A Delsarte–Yudin test of the matrices of AGL(1, 5) as a ground state of exp(−2r)/r on S¹⁵

N = 20 classical particles lie on the unit sphere in ℝ¹⁶, and r is the chord between two. The energy E sums exp(−2r)/r over all 190 pairs, and E₀ is its minimum. The candidate is the maps z ↦ az + b of GF(5), a ≠ 0, as orthogonal 4×4 matrices on the vectors of zero sum, scaled to unit Frobenius norm.

Bounds are rounded outwards (lower ones down, upper ones up). Unlike other decimals, differences from a bound (also as percentages) use its printed value.

If g⁻¹g′ fixes j points, the inner product of g and g′ is (j − 1)/4. Besides the identity, the group has 4 elements with j = 0, 15 elements with j = 1.

Write exp(−2r)/r as f(t), with t = x·y = 1 − r²/2. The zonal polynomials of S¹⁵ are P₁ = t, P₂ = (16t² − 1)/15, P₃ = (6t³ − t)/5, … Decimals are calculated from unrounded values, and then rounded.
t | partners n | f | P₂ | P₃
−1/4 | 4 | 0.0267713 | 0 | 1/32
0 | 15 | 0.0417941 | −1/15 | 0
So E/N = ½ Σ n f = 0.366998. The candidate's structure factors S_k = 1 + Σ n P_k are S₁ = 0, S₂ = 0, S₃ = 9/8, so it's a 2-design. Any configuration's S_k are sums of squares, and for h = Σ c_k P_k,
2E/N = 20c₀ − h(1) + Σ n (f − h) + Σ_(k≥1) c_k S_k.
A bound needs h ≤ f and c₁, c₂, … ≥ 0.

Interpolating f at its own −1/4, −1/4, 0, 0 gives Newton coefficients 0.0267713, 0.0445719, 0.0620759, 0.0702864, and h = 0.0478703 + 0.0917172 P₁ + 0.0911429 P₂ + 0.058572 P₃. It proves E₀/N ≥ 0.33405, and misses the candidate by (c₃S₃)/2 ≈ 0.0329.

In an ideal 2-design, the 19 partners would have Σt = −1, Σt² = 1/4. Radau quadrature puts them at −1 and the root of 24t + 1, with weights 0.22, 18.78. The divided differences of f at −1, −1/24, −1/24 are
order 0: 0.00915782, 0.0386296, 0.0386296
order 1: 0.0307532, 0.072069
order 2: 0.0431121
Newton's products expand as
t + 1 = 1 + P₁
(t + 1)(t + 1/24) = 5/48 + (25/24) P₁ + (15/16) P₂
So h = 0.0444019 + 0.0756617 P₁ + 0.0404176 P₂. The slack f − h = (t + 1)(t + 1/24)² f⁽³⁾(ξ)/6 is nonnegative, like every derivative of f. Hence E₀/N ≥ (20c₀ − h(1))/2 ≈ (20 × 0.0444019 − 0.160481)/2, and
0.36377 ≤ E₀/N ≤ 0.36700.

These bounds differ by 0.00323, which is 3.0% of the 0.106 saved over random positions. Of the slack, 79.8% comes from t = −1/4 and 20.2% from t = 0. The candidate is not a ground state: numerical descent reaches a verified E/N ≤ 0.36668, which is below the candidate's E/N by 0.000318, or 9.8% of the gap. So 0.36377 ≤ E₀/N ≤ 0.36668.

Lower degrees give 0.3595 (degree 1, contacts at −0.053).